Which solvable potential comes closest to a Coulomb potential with a Gaussian core?

In the continuum in three dimensions, H = −½∇² + V(r) in atomic units, with V(r) = −1/r + 10e^(−0.25r²). With n radial nodes, bound the levels (n = 0, ℓ = 0), (n = 0, ℓ = 1), (n = 0, ℓ = 2) and (n = 1, ℓ = 1) by pointwise comparison with solvable potentials. Errors, in brackets, are relative to the binding energy.

Bounds are rounded outwards (lower ones down, upper ones up). Errors and the gap come from the printed numbers.

Let U be V plus the centrifugal term. If U − W ≥ c everywhere, min–max puts each level above c plus W's level, and U − W ≤ c puts it below. Each c is proved in interval arithmetic, for rounded parameters. Only some of the forms tried are listed. On each side the last is the best, leaving aside any that barely improves on a simpler one. Errors are measured from the middle of the node count's interval.

For n = 0, ℓ = 0, U = −1/r + 10e^(−0.25r²), and a validated node count gives −0.09455 < E < −0.09454.
- The Pöschl–Teller form, W = ½[α²s(s − 1)/sinh²(αr) − α²b(b + 1) sech²(αr)], has the level ½[−α²(b − s − 2n)²] if b > s + 2n. With α = 0.089, s = 0.94 and b = 6.3: W = −0.0002233722/sinh²(0.089r) − 0.182143395 sech²(0.089r) and U − W ≥ −0.03189, tightest at r ≈ 5.3 and 24. Adding ½[−(0.089·5.36)²] ≈ −0.11378 gives E ≥ −0.1457 (54%).
- The Kratzer form, W = ½[s(s − 1)/r² − b/r], has the level ½[−b²/(2n + 2s)²]. With s = 7.62 and b = 13: W = 25.2222/r² − 6.5/r and U − W ≤ 0.29984, tightest at r ≈ 9.2. Adding ½[−(13/15.24)²] ≈ −0.36382 gives E ≤ −0.0639 (32%).
- Pöschl–Teller, with α = 0.18, s = 6.68 and b = 8.7: W = 0.61466688/sinh²(0.18r) − 1.367118 sech²(0.18r) and U − W ≤ 0.00044, tightest at r ≈ 2.3, 7.2 and ∞. Adding ½[−(0.18·2.02)²] ≈ −0.06610 gives E ≤ −0.0656 (31%).
- The Eckart form, W = ½[s(s − 1)α²/sinh²(αr) − bα coth(αr)], has the level ½[−b²/(2n + 2s)² − α²(n + s)²] if b > 2α(n + s)². With α = 0.14, s = 9.5 and b = 32.5: W = 0.79135/sinh²(0.14r) − 2.275 coth(0.14r) and U − W ≤ 2.275, tightest at r ≈ 7.1 and ∞. Adding ½[−(32.5/19)² − 1.33²] ≈ −2.34740 gives E ≤ −0.0724 (23%).
The gap is 78%. This is how far the two best curves lie from U:
r | 4.2 | 5.8 | 8 | 11 | 15
probability inside r | 2% | 16% | 50% | 84% | 98%
Pöschl–Teller, below | 0.076 | 0.004 | 0.021 | 0.020 | 0.009
Eckart, above | 0.129 | 0.021 | 0.005 | 0.032 | 0.046

For n = 0, ℓ = 1, U = −1/r + 10e^(−0.25r²) + 1/r², and a validated node count gives −0.07710 < E < −0.07709.
- Kratzer, with s = 1.99 and b = 1.4: W = 0.98505/r² − 0.7/r and U − W ≥ −0.04922, tightest at r ≈ 5.7. Adding ½[−(1.4/3.98)²] ≈ −0.06187 gives E ≥ −0.1111 (44%).
- Pöschl–Teller, with α = 0.14, s = 1.98 and b = 4.06: W = 0.01901592/sinh²(0.14r) − 0.20132728 sech²(0.14r) and U − W ≥ −0.05314, tightest at r ≈ 5.6 and 12. Adding ½[−(0.14·2.08)²] ≈ −0.04240 gives E ≥ −0.0956 (24%).
- The Morse form, W = ½[α²b²(e^(−2α(r − s)) − 2e^(−α(r − s)))], has the level ½[−α²(b − n − ½)²] if b > n + ½, on the whole line, which only lowers it. With α = 0.5, s = 5.55 and b = 0.766: W = 0.0733445[e^(−(r − 5.55)) − 2e^(−0.5(r − 5.55))] and U − W ≥ −0.07529, tightest at r ≈ 4.8 and 9.5. Adding ½[−(0.5·0.266)²] ≈ −0.00884 gives E ≥ −0.0842 (9.2%).
- Pöschl–Teller, with α = 0.14, s = 6.43 and b = 8.72: W = 0.34216602/sinh²(0.14r) − 0.83063232 sech²(0.14r) and U − W ≤ 0.00028, tightest at r ≈ 8.8 and ∞. Adding ½[−(0.14·2.29)²] ≈ −0.05139 gives E ≤ −0.0511 (34%).
- Kratzer, with s = 7.49 and b = 11: W = 24.30505/r² − 5.5/r and U − W ≤ 0.21735, tightest at r ≈ 2.3 and 10. Adding ½[−(11/14.98)²] ≈ −0.26961 gives E ≤ −0.0522 (32%).
- Eckart, with α = 0.096, s = 8.38 and b = 19.2: W = 0.2849789952/sinh²(0.096r) − 0.9216 coth(0.096r) and U − W ≤ 0.92243, tightest at r ≈ 2.4, 8.8 and ∞. Adding ½[−(19.2/16.76)² − 0.80448²] ≈ −0.97978 gives E ≤ −0.0573 (26%).

For n = 0, ℓ = 2, U = −1/r + 10e^(−0.25r²) + 3/r², and a validated node count gives −0.05145 < E < −0.05144.
- Morse, with α = 0.3, s = 6.77 and b = 0.901: W = 0.036531045[e^(−0.6(r − 6.77)) − 2e^(−0.3(r − 6.77))] and U − W ≥ −0.04891, tightest at r ≈ 5.6 and 12. Adding ½[−(0.3·0.401)²] ≈ −0.00724 gives E ≥ −0.0562 (9.2%).
- Pöschl–Teller, with α = 0.14, s = 2.86 and b = 3.78: W = 0.05213208/sinh²(0.14r) − 0.17707032 sech²(0.14r) and U − W ≥ −0.04739, tightest at r ≈ 5.7 and 12. Adding ½[−(0.14·0.92)²] ≈ −0.00829 gives E ≥ −0.0557 (8.3%).
- Coulomb, with s = 3 and b = 2: W = 3/r² − 1/r and U − W ≥ 0, tightest at r = ∞. Adding ½[−(2/6)²] ≈ −0.05556 gives E ≥ −0.0556 (8.1%).
- Pöschl–Teller, with α = 0.086, s = 6.41 and b = 9.47: W = 0.1282396138/sinh²(0.086r) − 0.3666600282 sech²(0.086r) and U − W ≤ 0.00005, tightest at r ≈ 13 and ∞. Adding ½[−(0.086·3.06)²] ≈ −0.03463 gives E ≤ −0.0345 (33%).
- Kratzer, with s = 7.34 and b = 7.74: W = 23.2678/r² − 3.87/r and U − W ≤ 0.10161, tightest at r ≈ 14. Adding ½[−(7.74/14.68)²] ≈ −0.13900 gives E ≤ −0.0373 (27%).
- Eckart, with α = 0.055, s = 7.73 and b = 10.9: W = 0.07868463625/sinh²(0.055r) − 0.29975 coth(0.055r) and U − W ≤ 0.29975, tightest at r ≈ 12 and ∞. Adding ½[−(10.9/15.46)² − 0.42515²] ≈ −0.33892 gives E ≤ −0.0391 (24%).

For n = 1, ℓ = 1, U = −1/r + 10e^(−0.25r²) + 1/r², and a validated node count gives −0.03878 < E < −0.03877.
- Coulomb, with s = 2 and b = 2: W = 1/r² − 1/r and U − W ≥ 0, tightest at r = ∞. Adding ½[−(2/6)²] ≈ −0.05556 gives E ≥ −0.0556 (43%).
- Pöschl–Teller, with α = 0.11, s = 1.98 and b = 5.09: W = 0.01173942/sinh²(0.11r) − 0.187538505 sech²(0.11r) and U − W ≥ −0.03964, tightest at r ≈ 5.4 and 18. Adding ½[−(0.11·1.11)²] ≈ −0.00745 gives E ≥ −0.0471 (21%).
- Morse, with α = 0.26, s = 6.14 and b = 1.82: W = 0.11195912[e^(−0.52(r − 6.14)) − 2e^(−0.26(r − 6.14))] and U − W ≥ −0.04251, tightest at r ≈ 5.0 and 17. Adding ½[−(0.26·0.32)²] ≈ −0.00346 gives E ≥ −0.0460 (19%).
- Pöschl–Teller, with α = 0.036, s = 5.86 and b = 12.8: W = 0.0184547808/sinh²(0.036r) − 0.11446272 sech²(0.036r) and U − W ≤ 0.00011, tightest at r ≈ 27 and ∞. Adding ½[−(0.036·4.94)²] ≈ −0.01581 gives E ≤ −0.0157 (60%).
- Kratzer, with s = 6.61 and b = 4.88: W = 18.54105/r² − 2.44/r and U − W ≤ 0.02956, tightest at r ≈ 2.1 and 24. Adding ½[−(4.88/15.22)²] ≈ −0.05140 gives E ≤ −0.0218 (44%).

By these comparisons, the step from (n = 0, ℓ = 2) up to (n = 1, ℓ = 1) is between −0.007 and 0.034, which leaves their order open.